A lower bound worked in full for HPO⁻ with P–H at 2.6 Å, (3e, 3o)

The model geometry is Cs, with these bond lengths in Å: P–O 1.56; P–H 1.52. Angle: H–P–O 107°. From there P–H is set to 2.6 Å, the pieces moving rigidly. H is the Coulomb Hamiltonian of 3 electrons in the 3 natural orbitals of a ²A″ CASSCF/cc-pVDZ solution, with 11 inner orbitals (9 a′, 2 a″) kept full.

Orbitals (Cs labels; main atomic weights):
1 (a′): σ(P–H); H 1s 67%, P 3p 23%
2 (a″): π*(P–O); P 3p 78%, O 2p 20%
3 (a′): σ*(P–H); P 3p 52%, H 1s 32%

With E_pq = Σ_σ a†_pσ a_qσ, and leaving out the constant energy of the nuclei and inner orbitals, H = Σ h_pq E_pq + ½ Σ (pq|rs)(E_pq E_rs − δ_qr E_ps). The integrals below, rounded to whole millihartrees (mEh), define this finite model, whose lower bounds say nothing about the continuum. Those not related to them by permutation symmetry are zero.
h₁₁ = −712, h₂₂ = −538, h₃₃ = −537, h₁₃ = 61
(11|11) = 396, (22|22) = 384, (33|33) = 378, (11|22) = 233, (11|33) = 364, (22|33) = 288
(12|12) = 6, (13|13) = 134, (23|23) = 13
(11|13) = −104, (12|23) = 8, (13|22) = 69, (13|33) = −51

Enclose its lowest doublet energy E by a trial state and a certificate short enough to check.

Energy bounds are rounded outwards (lower ones down, upper ones up), and floors on eigenvalues and the certificate's constant are rounded down. Gaps come from the printed energies.

The determinant Φ with occupations |210⟩ has E₀ = 2h₁₁ + h₂₂ + (11|11) + 2(11|22) − (12|12) = −1106. These orthogonal functions have its spin:
E₃₁²Φ/2, with coupling to Φ (13|13) = 134, lies −2h₁₁ + 2h₃₃ − (11|11) + (33|33) − 2(11|22) + 2(22|33) + (12|12) − (23|23) = 435 above it
E₃₂E₂₁Φ, with squared norm 2 and coupling to Φ h₁₃ + (11|13) + (12|23) + (13|22) = 34
On Φ and these, H − E₀ has the lower triangle [0; 134, 435; 34, 63, 294]. The coefficients 1, −0.28, −0.04 give E ≤ −1106 − 41.7744/1.0816 ≤ −1144.62. Full CI, which is numerically exact, gives E ≤ −1145.198, so the correlation energy E₀ − E is 39.198 mEh.

On 3 electrons, H is a sum over pairs of K = (h + h′)/2 + v, where h and h′ act on the pair's two electrons and v is their repulsion. A doublet has on average 1.5 singlet and 1.5 triplet pairs. Each costs at least K's lowest eigenvalue for its spin (the D condition). The normalized pair 11 has 2×(−712)/2 + 396 = −316.0, and 12 has (−712 − 538)/2 + 233 ± 6. Here are K's blocks, as rounded lower triangles, each with a floor on its eigenvalues that was proved by exact elimination.
Singlet 11, 13, 22, 33: [−316.0; −103.9, −126.5; 6.0, 11.3, −154.0; 134.0, −29.0, 13.0, −159.0] ≥ −414.2
Singlet 12, 23: [−386.0; 107.5, −236.5] ≥ −442.2
Triplet 12, 23: [−398.0; −91.5, −262.5] ≥ −444.2
Triplet 13: −394.5
So E ≥ −1.5×442.2 − 1.5×444.2 = −1329.6, a gap of 470% of the correlation energy.

Holes give the Q condition. The full shell has the Fock elements F₁₁ = −712 + 396 + 2×233 − 6 + 2×364 − 134 = 738, F₂₂ = −538 + 384 + 2×233 − 6 + 2×288 − 13 = 869, F₃₃ = −537 + 378 + 2×364 − 134 + 2×288 − 13 = 998 and F₁₃ = 36, and the energy tr(h + F) = 818. Its 3 holes have −F for h and the same repulsion, and form 1.5 singlet and 1.5 triplet pairs.
Singlet 11, 13, 22, 33: [−342.0; −172.5, −370.0; 6.0, 11.3, −485.0; 134.0, −97.6, 13.0, −620.0] ≥ −678.1
Singlet 12, 23: [−564.5; 59.0, −632.5] ≥ −666.6
Triplet 12, 23: [−576.5; −43.0, −658.5] ≥ −677.0
Triplet 13: −638.0
So E ≥ 818 − 1.5×678.1 − 1.5×677.0 ≥ −1214.7, a gap of 177%.

Subtracting squares first does better. Let γ_pq = ⟨E_pq⟩ and Γ_pq,rs = Σ_στ ⟨a†_pσ a†_qτ a_sτ a_rσ⟩ = Γ_qp,sr = Γ_rs,pq in a real state, so that ⟨H⟩ = Σ h_pq γ_pq + ½ Σ (pr|qs) Γ_pq,rs. ‖B‖² is ⟨B†B⟩ summed over any spin components, P†_pq = a†_p↑a†_q↓ + a†_q↑a†_p↓ (one term if p = q), and σ_pq = a†_p σ a_q with Pauli's matrices.
s₁ = ‖P†₁₁ − 0.74P†₁₃ + 0.29P†₃₃‖² = 2.1793 − 1.5476γ₁₁ − 0.6317γ₃₃ + 1.9092γ₁₃ + 0.5Γ₁₁,₁₁ + 0.5476Γ₁₃,₁₃ + 0.5476Γ₁₃,₃₁ + 0.04205Γ₃₃,₃₃ − 1.48Γ₁₁,₁₃ + 0.29Γ₁₁,₃₃ − 0.4292Γ₁₃,₃₃
s₂ = ‖σ₁₃ − 0.28σ₃₁ − 0.11σ₂₂‖² = 0.2352γ₁₁ + 0.0363γ₂₂ + 3γ₃₃ − 2.1568Γ₁₃,₁₃ − 1.0784Γ₁₃,₃₁ − 0.0363Γ₂₂,₂₂ + 1.68Γ₁₁,₃₃ + 0.3168Γ₁₂,₂₃ + 0.1584Γ₁₂,₃₂
s₃ = ‖−E₂₂ − 0.66E₁₃ − 0.19E₃₁ + 1‖² = 1 + 0.0361γ₁₁ − γ₂₂ + 0.4356γ₃₃ − 1.7γ₁₃ + 0.4717Γ₁₃,₃₁ + Γ₂₂,₂₂ + 0.2508Γ₁₁,₃₃ + 1.7Γ₁₂,₃₂

In ⟨H⟩ − 146s₁ − 41s₂ − 59s₃, these coefficients change:
constant: −2.1793×146 − 59 ≥ −377.18
γ₁₁: −712 + 1.5476×146 − 0.2352×41 − 0.0361×59 ≈ −497.82
γ₂₂: −538 − 0.0363×41 + 59 ≈ −480.49
γ₃₃: −537 + 0.6317×146 − 3×41 − 0.4356×59 ≈ −593.47
γ₁₃: 122 − 1.9092×146 + 1.7×59 ≈ −56.44
Γ₁₁,₁₁: 198 − 0.5×146 = 125
Γ₁₃,₁₃: 364 − 0.5476×146 + 2.1568×41 ≈ 372.48
Γ₁₃,₃₁: 134 − 0.5476×146 + 1.0784×41 − 0.4717×59 ≈ 70.43
Γ₂₂,₂₂: 192 + 0.0363×41 − 59 ≈ 134.49
Γ₃₃,₃₃: 189 − 0.04205×146 ≈ 182.86
Γ₁₁,₁₃: −208 + 1.48×146 = 8.08
Γ₁₁,₃₃: 134 − 0.29×146 − 1.68×41 − 0.2508×59 ≈ 7.98
Γ₁₂,₂₃: 16 − 0.3168×41 ≈ 3.01
Γ₁₂,₃₂: 138 − 0.1584×41 − 1.7×59 ≈ 31.21
Γ₁₃,₃₃: −102 + 0.4292×146 ≈ −39.34
Sharing each, unrounded, among its equal moments gives new integrals, and a new K.
Singlet 11, 13, 22, 33: [−247.82; −14.24, −102.73; 6.00, 11.31, −211.51; 7.98, −47.77, 13.00, −227.75] ≥ −250.77
Singlet 12, 23: [−250.16; 3.00, −235.98] ≥ −250.77
Triplet 12, 23: [−262.16; 0.01, −261.98] ≥ −262.17
Triplet 13: at least −243.61
So E ≥ −377.18 − 1.5×250.77 − 1.5×262.17 = −1146.59, a gap of 3.6%, and with the short trial state −1146.59 ≤ E ≤ −1144.62.

What each square buys, with the weights optimized afresh each time:
square | E ≥ with those up to it | E ≥ with all but it
s₁ | −1159.0 | −1248.5
s₂ | −1154.7 | −1159.0
s₃ | −1146.6 | −1154.7

A semidefinite program over all squares of aa, a†a† and a†a (DQG) certifies −1145.959 (a gap of 1.9%, in 0.02 s). Adding T1 and T2′, the sums of two squares of cubic operators whose three-electron terms cancel, gives −1145.199 (exact but for rounding).